Foreseeing from small pieces where a 2-RDM bound needs help: 8 electrons in 7 orbitals of carbonyl ylide with its C3–H7 bond stretched to 2.00 Å

Carbonyl ylide (C₂H₄O, SMILES C=[O+][CH2-], with its heavy atoms numbered from the left), with its C3–H7 bond stretched from 1.07 to 2.00 Å. Bond lengths in Å: C1–O, O–C3 1.29. We keep 8 electrons in 7 localized RHF/6-31G orbitals, and freeze the other 16. Filled in the mean field: 1 = σ(O–C3), 2 = σ(C3–H7), 3 = π(C1–O–C3), 4 = p(C1) − p(C3). Empty: 5 = π*(C1–O–C3), 6 = σ*(C3–H7), 7 = σ*(O–C3).

H = Σ h_pq E_pq + ½ Σ (pq|rs)(E_pq E_rs − δ_qr E_ps), where E_pq = a_p†a_q + b_p†b_q, and a and b annihilate up and down electrons. Our bounds are for this finite model, defined by these rounded integrals, with h_pq = h_qp, (pq|rs) = (qp|rs) = (rs|pq) and all others zero. Repulsion integrals under 12 were replaced by their mean field. All energies are in millihartree.
h11 = −4649, h22 = −2576, h33 = −3589, h44 = −2559, h55 = −2823, h66 = −2490, h77 = −3099, h12 = −69, h16 = 53, h17 = −202, h26 = −554, h27 = 96, h34 = 208, h35 = 438, h45 = 327, h67 = 115
(11|11) = 883, (11|22) = 323, (11|33) = 611, (11|44) = 377, (11|55) = 490, (11|66) = 365, (11|77) = 728, (22|22) = 473, (22|33) = 256, (22|44) = 268, (22|55) = 272, (22|66) = 481, (22|77) = 357, (33|33) = 597, (33|44) = 355, (33|55) = 470, (33|66) = 281, (33|77) = 523, (44|44) = 385, (44|55) = 387, (44|66) = 284, (44|77) = 382, (55|55) = 446, (55|66) = 296, (55|77) = 464, (66|66) = 522, (66|77) = 400, (77|77) = 687
(13|13) = 63, (14|14) = 13, (15|15) = 22, (16|16) = 14, (17|17) = 171, (24|24) = 14, (26|26) = 169, (27|27) = 18, (34|34) = 54, (35|35) = 119, (37|37) = 23, (45|45) = 139, (46|46) = 13, (47|47) = 16, (56|56) = 12, (57|57) = 26, (67|67) = 27
(11|16) = −31, (11|17) = 115, (11|26) = 121, (11|27) = −33, (11|34) = −56, (11|35) = −138, (11|45) = −73, (11|67) = −45, (22|16) = 21, (22|17) = −48, (22|34) = −59, (22|45) = −96, (33|16) = −24, (33|17) = 116, (33|26) = 77, (33|27) = −22, (33|35) = −151, (33|67) = −30, (44|17) = −22, (44|26) = 85, (44|35) = 25, (55|16) = −13, (55|17) = 41, (55|26) = 90, (55|35) = −52, (55|67) = −14, (66|16) = 21, (66|17) = −53, (66|34) = −64, (66|45) = −105, (77|16) = −19, (77|17) = 30, (77|26) = 141, (77|27) = −16, (77|34) = −70, (77|35) = −81, (77|45) = −108, (77|67) = −23
(12|17) = −14, (12|26) = 14, (13|14) = −19, (13|15) = −22, (13|37) = 17, (13|47) = 14, (13|57) = −34, (14|47) = −13, (14|57) = 14, (15|37) = −21, (16|17) = −23, (16|35) = 15, (17|26) = −33, (17|34) = 34, (17|35) = −99, (17|45) = 53, (17|67) = −19, (24|25) = −12, (24|46) = 13, (26|34) = −29, (26|45) = −48, (27|35) = 12, (27|67) = 21, (34|45) = 84, (35|67) = 18, (46|56) = −12, (47|57) = −15

We want to raise a lower bound on the energy E of the lowest singlet. In a large molecule, trying every condition would be too slow. Can small pieces of it, as in the method of increments, tell us which to add? The variational 2-RDM (two-electron reduced density matrix) lower bound, or bootstrap, is a semidefinite program. Its unknowns are the one- and two-body moments (expectation values), and it minimizes ⟨H⟩ under conditions that the true state meets. The moments that it finds, the minimizer, need not be those of any state. They can be taken real, and averaged over spin rotations and the changes of orbitals' signs that leave H unchanged. We start with the sum rules ⟨N⟩ = 8, ⟨E_pq N⟩ = 8⟨E_pq⟩ and ⟨S²⟩ = 0, and with ⟨O†O⟩ ≥ 0 for every O that removes two electrons (the P condition), adds two (Q) or moves one (G). At each step we try several further conditions, and keep the cheapest that gains at least three quarters as much as the best.

For orbital 1, say, α1 = a1†a1, β1 = b1†b1, α1′ = 1 − α1, n1 = E11, m1 = 2 − n1, S1 is its spin, and z1, s1 and d1 project on zero, single and double occupation. A configuration lists the number of electrons in each orbital. The upper bound comes from a truncated configuration-interaction (CI) trial state, here multireference CISD (up to two electrons moved from 2222000, 2220200 or 2022020), at −16075.749. Its main configurations, with their weights rounded down, are 2222000 81.5%, 2220200 8.8%, 2022020 6.5%, 2020220 0.75%, 2202200 0.50%, 1212101 0.48%. We build several such states with the help of full CI, which is affordable here, and pick one with a small error. Full CI also guides the search, by showing how much is left to gain. Numbers are computed in floating point unless they are called proved. Proved bounds are rounded outwards. Unproved energies and gains can be off by 1 in their last digit, as we round them so that they add up. Working uses the printed numbers, an expectation value given without working uses the unrounded moments, and a 0 may be a small number rounded.

We group each empty orbital with the filled one with which it has the largest exchange integral (pq|pq), which gives {1,7}, {2,6}, {3} and {4,5}. A piece is a few of these groups, with the other orbitals frozen at their mean-field occupations. P, Q and G are exact for two electrons or two holes, so the error starts with pairs of groups. We compare them with the lowest singlet of each such piece that has two to four empty orbitals.
piece | filled orbitals | largest integral that excites both | gap
{1,2,6,7} | σ(O–C3) and σ(C3–H7) | (17|26) = −33 | 0.337
{1,4,5,7} | σ(O–C3) and orbital 4 | (17|45) = 53 | 1.512
{2,4,5,6} | σ(C3–H7) and orbital 4 | (26|45) = −48 | 1.958
If these errors simply added, the whole bound's would be 3.807.

Step 1. P, Q and G give −16086.273, which leaves a gap of 10.524. We show a few of the moments, rounded, in units of 10⁻⁴. We mostly pick ones that differ a lot from the trial state's, or that a test below depends on.
moment | meaning | trial state | minimizer
z1 | σ(O–C3) empty | 34 | 52
m2n6 | holes in σ(C3–H7) times electrons in σ*(C3–H7) | 3024 | 3234
m4n6 | holes in orbital 4 times electrons in σ*(C3–H7) | 351 | 795
n5n6 | electrons in π*(C1–O–C3) times electrons in σ*(C3–H7) | 380 | 978
S1·S5 | spin correlation of σ(O–C3) and π*(C1–O–C3) | 13 | 37
E51E73 | electrons from σ(O–C3) to π*(C1–O–C3) and from π(C1–O–C3) to σ*(O–C3) | −280 | 15
E62E54 | electrons from σ(C3–H7) to σ*(C3–H7) and from orbital 4 to π*(C1–O–C3) | 1050 | 1781
Against the trial state, the minimizer changes the terms of H that move no electrons by +17.59. Among the others, it saves most on moving two electrons from σ(C3–H7) and orbital 4 to π*(C1–O–C3) and σ*(C3–H7) (−7.02), then two electrons from σ(O–C3) and π(C1–O–C3) to π*(C1–O–C3) and σ*(O–C3) (−4.47), then an electron from π(C1–O–C3) to π*(C1–O–C3) (−3.76).
With K = n5 + n6 + n7 electrons excited, ⟨K(K − 1)⟩/⟨K⟩ would be 1 for double excitations alone. It is 1.20 in the trial state and 1.51 in the minimizer, whose excitations come in larger bunches.

To find the numbered tests, we scan thousands of simple inequalities at the minimizer, and pick a few that it breaks, favouring short ones with a large estimated gain.

(1) X = α2′ + α4′ − α6 takes integer values, so X(X − 1) ≥ 0.
⟨½X(X − 1)⟩ = ⟨α6 + α2′α4′ − α2′α6 − α4′α6⟩ = 899 + 122 − 821 − 219 = −19, which is impossible. The trial state gives 4.1.

(2) The spin of π*(C1–O–C3) can couple to σ(O–C3) only while that holds one electron, and S1·S5 is −¾ in a singlet and ¼ in a triplet. So S1·S5 ≤ ¼ s1.
⟨¼ s1 − S1·S5⟩ = ¼(97) − 37 = −12.75, which is impossible. The trial state gives 9.7.

Erdahl's T1 condition is ⟨O†O + OO†⟩ ≥ 0 for any sum O of products of three annihilators. The three-body terms cancel. T2 is like T1, but for products of a creator followed by two annihilators. Braces limit O to some orbitals. Doublet or quartet limits O to that spin. We can ask that a few orbitals have a positive reduced density matrix, with only the electron numbers and spins that the other orbitals can complete. Its higher moments are new unknowns, shared with any other condition on those orbitals.
A condition's cost is its number of Lagrange multipliers: one for an equation or inequality, and r(r + 1)/2 for each spin block with r rows, which makes 3724 for P, Q and G. Its gain is the rise in the bound when we add it and solve again. Its gain in its piece is defined in the same way, for the piece made of its own orbitals, with the conditions kept so far that lie there.
condition | cost | gain in its piece | gain
T1 on {2,4,5,6} | 220 | 1.415 | 0.995
quartet T2 on {1,2,6,7} | 300 | 0.325 | 0.705
quartet T2 on {1,4,5,7} | 300 | 1.071 | 0.163
density matrix of {1,2,6,7} | 902 | 0.337 | 1.504
density matrix of {1,4,5,7} | 902 | 1.512 | 0.578
density matrix of {2,4,5,6} | 902 | 1.958 | 2.441
We keep the density matrix of {2,4,5,6}, and the gap falls to 8.083.

Step 2.
moment | meaning | trial state | minimizer
d7 | σ*(O–C3) doubly occupied | 34 | 60
z3 | π(C1–O–C3) empty | 56 | 86
m1n6 | holes in σ(O–C3) times electrons in σ*(C3–H7) | 40 | 201
n6n7 | electrons in σ*(C3–H7) times electrons in σ*(O–C3) | 27 | 219
E62E54 | electrons from σ(C3–H7) to σ*(C3–H7) and from orbital 4 to π*(C1–O–C3) | 1050 | 1494

The negative eigenvalues of the whole T1 matrix, over spin orbitals, add up to −1471 in those units, with most weight on products of the orbitals 246 (10%), 157 (7%), 357 (7%) and 147 (5%). Those of T2 add up to −7516, led by 5†17 (2%), 6†17 (2%), 5†26 (2%) and 6†26 (2%).

(3) The spin of σ*(O–C3) can't pair fully with σ(O–C3) and π*(C1–O–C3) at once. They have spin j ≤ 1, and its product with a spin ½ is at least −(j + 1)/2. So S7·(S1 + S5) ≥ −s7.
⟨s7 + S1·S7 + S5·S7⟩ = 86 + (−61) + (−47) = −22, which is impossible. The trial state gives 13.8.

(4) This tests the amplitude for moving an electron from π(C1–O–C3) to π*(C1–O–C3) with the T2 operators u = b3†a3a5, v = b4†a3a4 and w = b7†a5a7, writing (u,v) for ⟨u†v + vu†⟩.
(u,u) = ⟨α3β3′α5 + α3′β3α5′⟩ = ⟨α3′ − α3′β3′ − α3′α5 + β3′α5⟩ = 130 − 86 − 128 + 97 = 13
(v,v) = ⟨α3α4β4′ + α3′α4′β4⟩ = ⟨β4′ + α3′α4′ − α3′β4′ − α4′β4′⟩ = 1061 + 9 − 29 − 1005 = 36
(w,w) = ⟨α5α7β7′ + α5′α7′β7⟩ = ⟨β7 + α5α7 − α5β7 − α7β7⟩ = 102 + 37 − 68 − 60 = 11
(u,v) = ⟨−a5†b4†b3a4⟩ = 31
(u,w) = ⟨a3†b7†b3a7⟩ = −18
(v,w) = 0
For O = 3u − 2v + 2w, (O,O) = 9(13) + 4(36) + 4(11) − 12(31) + 12(−18) − 8(0) = −283, which is impossible. The trial state gives 105.

T2′ extends T2 by letting each of its two squares add its own single annihilators, on any of the same orbitals, to O.
condition | cost | gain in its piece | gain
T1 on {1,2,6,7} | 220 | 0.325 | 0.447
T1 on {2,4,5,6} | 220 | 0.000 | 0.000
quartet T2 on {1,2,6,7} | 300 | 0.325 | 0.523
density matrix of {1,2,6,7} | 902 | 0.337 | 1.126
density matrix of {1,4,5,7} | 902 | 1.512 | 0.498
T1 on {1,2,4,5,6,7} | 2695 | 2.083 | 1.138
T2′ on {1,4,5,7} | 2928 | 1.506 | 0.384
The last addition has cut the gain of T1 on {2,4,5,6} from 0.995 to 0.000. We keep the density matrix of {1,2,6,7}, and the gap falls to 6.957.

Step 3.
moment | meaning | trial state | minimizer
m1n7 | holes in σ(O–C3) times electrons in σ*(O–C3) | 214 | 273
m3n7 | holes in π(C1–O–C3) times electrons in σ*(O–C3) | 62 | 137
S4·S6 | spin correlation of orbital 4 and σ*(C3–H7) | −1 | −29
S5·S7 | spin correlation of π*(C1–O–C3) and σ*(O–C3) | −19 | −49
E62E54 | electrons from σ(C3–H7) to σ*(C3–H7) and from orbital 4 to π*(C1–O–C3) | 1050 | 1471

(5) This tests the spins and occupations of σ(O–C3), π(C1–O–C3) and σ*(O–C3) with the T1 operators u = a1b3a7 and v = a1a3b7.
(u,u) = ⟨α1β3α7 + α1′β3′α7′⟩ = ⟨α7 + α1′β3′ − α1′α7 − β3′α7⟩ = 100 + 32 − 89 − 43 = 0
(v,v) = ⟨α1α3β7 + α1′α3′β7′⟩ = ⟨β7 + α1′α3′ − α1′β7 − α3′β7⟩ = 100 + 15 − 48 − 43 = 24
(u,v) = ⟨−a3†b7†b3a7⟩ = 17
For O = 2u − v, (O,O) = 4(0) + 24 − 4(17) = −44, which is impossible. The trial state gives 27.7.

From here on, if no candidate gains much, we also try T2′ on one or two pieces of three groups, which we pick by an estimate on the whole molecule.
condition | cost | gain in its piece | gain
T1 on {2,4,5,6} | 220 | 0.000 | 0.000
T1 on {2,3,4,5,6} | 875 | 0.099 | 0.269
quartet T2 on {1,2,3,6,7} | 1275 | 0.000 | 0.261
T1 on {1,2,4,5,6,7} | 2695 | 1.204 | 0.493
T2′ on {1,4,5,7} | 2928 | 1.506 | 0.379
T2′ on {1,3,4,5,7} | 10455 | 1.747 | 1.818
T2′ on {1,2,4,5,6,7} | 30201 | 2.340 | 1.780
We keep T2′ on {1,3,4,5,7}, and the gap falls to 5.139.

Step 4.
moment | meaning | trial state | minimizer
n6 | electrons in σ*(C3–H7) | 1541 | 1653
m2n6 | holes in σ(C3–H7) times electrons in σ*(C3–H7) | 3024 | 3153
m4n6 | holes in orbital 4 times electrons in σ*(C3–H7) | 351 | 413
S4·S6 | spin correlation of orbital 4 and σ*(C3–H7) | −1 | −21
E52E64 | electrons from σ(C3–H7) to π*(C1–O–C3) and from orbital 4 to σ*(C3–H7) | −549 | −912
Against the trial state, the minimizer changes the terms of H that move no electrons by +9.52. Among the others, it saves most on moving two electrons from σ(C3–H7) and orbital 4 to π*(C1–O–C3) and σ*(C3–H7) (−3.15), then two electrons from σ(O–C3) and π(C1–O–C3) to π*(C1–O–C3) and σ*(O–C3) (−1.95), then a pair from σ(O–C3) to σ*(O–C3) (−1.40).

The negative eigenvalues of T1 add up to −510, led by 246 (20%), 157 (18%), 357 (10%) and 256 (7%). Those of T2 add up to −2614, led by 5†26 (4%), 4†17 (3%), 4†46 (3%) and 2†26 (3%).

(6) This tests the amplitude for moving an electron from σ*(C3–H7) to σ*(O–C3) with the T1 operators u = a2a4a6, v = a2a4a7 and w = a1a4a6.
(u,u) = ⟨α2α4α6 + α2′α4′α6′⟩ = ⟨α6 + α2′α4′ − α2′α6 − α4′α6⟩ = 827 + 88 − 801 − 110 = 4
(v,v) = ⟨α2α4α7 + α2′α4′α7′⟩ = ⟨α7 + α2′α4′ − α2′α7 − α4′α7⟩ = 94 + 88 − 21 − 21 = 140
(w,w) = ⟨α1α4α6 + α1′α4′α6′⟩ = ⟨α6 + α1′α4′ − α1′α6 − α4′α6⟩ = 827 + 22 − 24 − 110 = 715
(u,v) = ⟨a7†a6 − a7†a6α2′ − a7†a6α4′⟩ = 9 − 18 − 27 = −36
(u,w) = ⟨−a2†a1α4′ + a2†a1α6⟩ = −5 + 57 = 52
(v,w) = ⟨a2†a7†a6a1⟩ = 47
For O = 13u + 3v − w, (O,O) = 169(4) + 9(140) + 715 + 78(−36) − 26(52) − 6(47) = −1791, which is impossible. The trial state gives 694.

condition | cost | gain in its piece | gain
T1 on {1,4,5,7} | 220 | 1.071 | 0.000
T1 on {2,4,5,6} | 220 | 0.000 | 0.000
T1 on {1,2,3,6,7} | 875 | 0.000 | 0.013
quartet T2 on {2,3,4,5,6} | 1275 | 0.485 | 0.134
T2′ on {1,2,4,5,6,7} | 30201 | 2.340 | 0.779
We keep T2′ on {1,2,4,5,6,7}, and the gap falls to 4.360.

In one more step we solve with 9 conditions, but the one that we would keep narrows the gap by only 6%. We stop without it.

At three of the four steps, a condition with the largest gain in its piece also gained most in the whole. These four additions cost 42460. Leaving out each addition in turn would lose 0.060, 0.131, 0.817 and 0.779. For comparison, P, Q and G would leave 5.591 with all of T1 at a cost of 6958, or 1.928 with all of T2′ at a cost of 74781.

For the conditions that we kept, the Lagrange multipliers write H as a constant plus terms with nonnegative expectation values (a sum-of-squares certificate, too long to print). Rounding them and the trial state, checking in exact arithmetic and rounding the result outwards proves −16080.110 ≤ E ≤ −16075.749.
Evaluating the certificate in the trial state shows where the remaining gap is, rounded so as to add up: 0.050 in P, 0.388 in Q, 2.579 in G, 0.100 in the density matrix of {2,4,5,6}, 0.152 in the density matrix of {1,2,6,7}, 0.490 in T2′ on {1,3,4,5,7} and 0.601 in T2′ on {1,2,4,5,6,7}. Full CI gives −16077.078, so 1.329 of the gap is the trial state's own error.